⁴⁷V in the f7/2–p3/2–p1/2–f5/2 shell model with a surface delta force

⁴⁷V is modelled as three protons and four neutrons outside an inert ⁴⁰Ca core, in the finite basis of the orbits 0f7/2, 1p3/2, 1p1/2 and 0f5/2 at ε = 0, 2.1, 4 and 6.5 MeV. They interact only through the surface delta force −4πA δ(Ω₁₂), with all radial integrals set to 1 and A = 0.5 MeV for pairs of isospin 0 and 0.4 MeV for isospin 1. Bound the ground-state energy E, the lowest of 483,887 levels.

Bounds are rounded outwards (lower ones down, upper ones up). Gaps come from the printed numbers, and each set of other percentages is rounded to sum to 100%, counting any unlisted rest.

Some diagonal elements of the interaction V, in MeV:
f7/2–f7/2, J = 0…7: −1.60, −1.05, −0.38, −0.49, −0.19, −0.47, −0.09, −0.82
f7/2–p3/2, J = 2…5: −0.69, −0.76, −0.06, −1.33 (T = 0) and −0.82, 0, −0.25, 0 (T = 1)
p3/2–p3/2, J = 0…3: −0.80, −0.60, −0.16, −0.60
Between J = 0 pairs in f7/2, p3/2, p1/2, f5/2, V ≈ [−1.60, −1.13, −0.80, −1.39; −1.13, −0.80, −0.57, −0.98; −0.80, −0.57, −0.40, −0.69; −1.39, −0.98, −0.69, −1.20].

Average over all determinants of protons (f7/2)³, neutrons (f7/2)⁴. Pair counts times means of the unrounded V, isospin 0 then 1, are 6.75·(−0.6667) + 14.25·(−0.2286) for f7/2–f7/2. With Σε = 0, this centroid gives E ≤ −7.75.

H is the sum over 21 pairs of V + (ε₁ + ε₂)/6, whose lowest eigenvalues, with their (J, T), are at least −4.134 (1, 0), −3.264 (0, 1), −2.766 (3, 0) and −2.319 (2, 0). So E ≥ 21·(−4.134) ≥ −86.82. By Sasaki's bound one pair state holds at most (7 − 1)/2 = 3 pairs, so filling the multiplets gives E ≥ 9·(−4.134) + 9·(−3.264) + 3·(−2.766) ≥ −74.88.

Minimizing ⟨H⟩ over two-body density matrices that obey necessary conditions gives a lower bound. Coupled to good angular momentum, the matrix has 195 entries, with ⟨T²⟩ ≥ 3/4. D, Q and G require ⟨O†O⟩ ≥ 0 for O = aa, a†a† and a†a, and T1 and T2 require ⟨O†O + OO†⟩ ≥ 0 for a†a†a† and a†a†a, in blocks labelled by the rank and isospin of O. Where a row's optimum clearly violates a block not yet imposed, one is named.
conditions | blocks, largest size | E ≥ | gap | violated eigenvalue | time
D | 14, 8 | −75.07 | 615% | G(1, 0): −1.0 | 60 ms
DQ | 28, 8 | −75.07 | 615% | G(1, 0): −1.0 | 0.2 s
DG | 30, 13 | −24.31 | 76% | T2(5/2, 1/2): −0.092 | 0.2 s
DQG | 44, 13 | −24.31 | 76% | T2(5/2, 1/2): −0.092 | 0.2 s
+T1 | 63, 61 | −24.31 | 76% | T2(5/2, 1/2): −0.092 | 2 s
+T2 | 84, 183 | −20.82 | 39% | – | 30 s
From above, Hartree–Fock (0.3 s) gives −14.65 and diagonalization (483,887 states, 96 s) gives −17.17. So −20.82 ≤ E ≤ −17.17 MeV, with the lower bound from the +T2 row, whose own certificate isn't printed. Gaps to that upper bound are shares of 9.42 MeV, the trial state's gain below the centroid.

In the trial state, the DQG certificate's squares make up its gap of 7.14 MeV (G 79%, D 21%). Of its 16 G blocks, these matter most. Listed, from unrounded values, are the lowest eigenvalue at the DQ optimum, the MeV lost if the block is dropped, its squares' value in the trial state, and the main transitions in its leading square.
block | eigenvalue | loss | value | transitions
(1, 0) | −1.03 | 5.1 | 0.35 | 48% f5/2→f5/2, 33% f7/2→f7/2, 7% f5/2→f7/2
(3, 0) | −1.00 | 2.0 | 1.24 | 24% f5/2→f5/2, 21% p1/2→f7/2, 20% f5/2→f7/2
(2, 1) | −0.15 | 1.4 | 0.81 | 24% p3/2→f7/2, 19% f5/2→p1/2, 16% f5/2→f7/2
(1, 1) | −0.16 | 1.2 | 0.83 | 50% f5/2→f7/2, 14% f7/2→f7/2, 9% p3/2→p3/2
(3, 1) | −0.20 | 0.79 | 1.21 | 27% p1/2→f7/2, 14% f7/2→f7/2, 14% f5/2→f7/2
(2, 0) | −0.90 | 0.61 | 0.56 | 34% f5/2→f7/2, 30% f5/2→p3/2, 8% p1/2→f5/2
(5, 0) | −0.93 | 0.15 | 0.40 | 35% f7/2→f7/2, 35% f5/2→f7/2, 17% f5/2→f5/2
(4, 0) | −0.86 | 0.038 | 0.13 | 48% f5/2→p3/2, 29% f5/2→f7/2, 10% p3/2→f5/2

The orbits' occupations (uncertified), and the number of pairs in the fullest J = 0 isotriplet, with I the total spin:
optimum | f7/2 | p3/2 | p1/2 | f5/2 | pairs | ⟨I²⟩
DQ | 3.73 | 1.38 | 0.56 | 1.33 | 13.50 | −365.2
DQG | 4.51 | 1.58 | 0.37 | 0.54 | 2.10 | 0.3
+T1 | 4.51 | 1.58 | 0.37 | 0.54 | 2.10 | 0.3
+T2 | 4.99 | 1.29 | 0.34 | 0.38 | 1.59 | 1.8
Hartree–Fock | 5.29 | 1.37 | 0.20 | 0.15 | 0.71 | 34.3
diagonalization | 5.04 | 1.43 | 0.27 | 0.25 | 1.12 | 3.8

With ⟨H⟩ ≤ −17.17 added, the last rung proves that the lowest state has, on average, 2.66 to 6.69 nucleons in f7/2, 0.08 to 3.44 in p3/2, 0.00 to 1.61 in p1/2 and 0.00 to 1.59 in f5/2. So f7/2 holds at least 0.31 fewer than the 7 of simple filling.